Certified bond orders and spin densities of a pentagonal bipyramid in the Hubbard model

The seven sites have one orbital each, and the 15 bonds are 1–2–3–4–5–6, 1–5, 1–6, 1–7, 2–6, 2–7, 3–6, 3–7, 4–6, 4–7 and 5–7. The Hamiltonian is H = −t Σ hᵢⱼ + U Σ nᵢ↑nᵢ↓, where hᵢⱼ = Σσ (c†ᵢσ cⱼσ + h.c.) hops along a bond. Here t = 1 and U = 8, so energies are in units of t.

Consider the lowest state of this finite lattice model with four electrons and total spin S = Sᶻ = 1, or the equal mixture if there are several. We bound its expectation values of nine local operators X, such as h₁₂, Sᶻ₁, n₆↑n₆↓ and S₁·S₆. A bond's order is ⟨hᵢⱼ⟩/2.

Bounds are rounded outwards (lower ones down, upper ones up, after a tiny safety margin that can shift even round values). Ratios and percentages come from the printed numbers.

The one-electron levels are −4.317, −0.618 (twice), 0, 1.618 (twice) and 2.317, so four free electrons leave an open shell, with two in the two orbitals at −0.618. A numerical eigenvector of spin 1 over 245 determinants shows that the lowest triplet has ⟨H⟩ ≤ −8.0287, against −7.0141 for the best determinant found, a correlation energy of 1.0146. So that triplet's ⟨X⟩ lies between the least and greatest values over all moments that obey its ceiling on ⟨H⟩, make ⟨A†B⟩ a positive semidefinite matrix, and have ⟨A†Z⟩ = 0 for Z = Σnᵢ − 4 and the total Sᶻ − 1 and S⁺. Operators that lead to an impossible sector are set to annihilate the state. They are also invariant under the 20 permutations of the sites that preserve H. A and B run over 1, cᵢσ, nᵢ, nᵢ↑nᵢ↓, cᵢ↑cᵢ↓ and the spins Sᵢ and the families below, together with adjoints, spin-rotated images and i ↔ j.

level | added | moments | ⟨H⟩ ≥ | room under the ceiling | room/correlation energy | seconds for all X
1 | nᵢ↓cᵢ↑ on the 7 sites | 67 | −8.4460 | 0.4173 | 41% | 1.2
2 | Sᶻᵢcⱼ↑ + S⁻ᵢcⱼ↓ on the 15 bonds; Sᶻᵢcₖ↑ + S⁻ᵢcₖ↓ on the 6 pairs i, k two bonds apart | 233 | −8.1024 | 0.0737 | 7.3% | 7.3
3 | c†ᵢσ cⱼσ′ and cᵢσ cⱼσ′ on the 15 bonds; nᵢcⱼ↑ on the 15 bonds; Sᵢ×Sⱼ on the 15 bonds; S⁺ᵢcⱼ↓ on the 15 bonds | 606 | −8.0303 | 0.0016 | 0.16% | 240
4 | stationarity conditions, ⟨[H, A†B]⟩ = 0, true of any eigenstate, for A and B of the form cᵢ↑ or nᵢ↓cᵢ↑ | 610 | −8.0301 | 0.0014 | 0.14% | 220

Each end of each interval on ⟨X⟩ has its own verified certificate.

X | free electrons | level 1 | level 2 | level 3 | level 4 | symmetry-averaged trial state
h₁₂ | 0.768 | [0.55, 0.80] | [0.609, 0.718] | [0.6514, 0.6675] | [0.6590, 0.6605] | 0.6595
h₁₆ | 0.603 | [0.447, 0.612] | [0.528, 0.591] | [0.5623, 0.5710] | [0.5659, 0.5672] | 0.5668
h₁₂ − h₁₆ | 0.165 | [−0.02, 0.33] | [0.039, 0.171] | [0.0834, 0.1022] | [0.0923, 0.0941] | 0.0927
Sᶻ₁ | 0.200 | [0.101, 0.239] | [0.181, 0.220] | [0.2094, 0.2127] | [0.2104, 0.2116] | 0.2114
Sᶻ₆ | 0.000 | [−0.10, 0.25] | [−0.049, 0.048] | [−0.0316, −0.0236] | [−0.0289, −0.0260] | −0.0285
n₁↑n₁↓ | 0.069 | [0.000, 0.035] | [0.009, 0.027] | [0.0175, 0.0202] | [0.0186, 0.0190] | 0.0189
n₆↑n₆↓ | 0.030 | [−0.001, 0.047] | [0.002, 0.024] | [0.0099, 0.0130] | [0.0113, 0.0117] | 0.0114
S₁·S₂ | −0.013 | [−0.24, 0.15] | [−0.064, 0.001] | [−0.0291, −0.0213] | [−0.0263, −0.0237] | −0.0252
S₁·S₆ | −0.034 | [−0.19, 0.03] | [−0.069, −0.030] | [−0.0539, −0.0500] | [−0.0524, −0.0516] | −0.0520

Level 2 proves that ⟨h₁₂⟩ > ⟨h₁₆⟩ and that the interaction lowers ⟨n₆↑n₆↓⟩. Level 3 proves that the interaction lowers ⟨S₁·S₆⟩ and that the spin density on site 6 is negative. Subtracting level 4's intervals of h₁₂ and h₁₆ would give [0.0918, 0.0946], 1.56 times as wide as bounding the difference itself.

A worse trial state raises the ceiling. At level 3 the interval for h₁₆ then grows like this:

ceiling raised by | room | interval | width/√room
0 | 0.0016 | [0.5623, 0.5710] | 0.22
0.002 | 0.0036 | [0.5600, 0.5732] | 0.22
0.005 | 0.0066 | [0.5574, 0.5754] | 0.22
0.02 | 0.0216 | [0.5493, 0.5819] | 0.22

From the first row to the third, the width goes as the room to the power 0.51, near the ½ expected if the least energy at fixed ⟨X⟩ is quadratic in ⟨X⟩.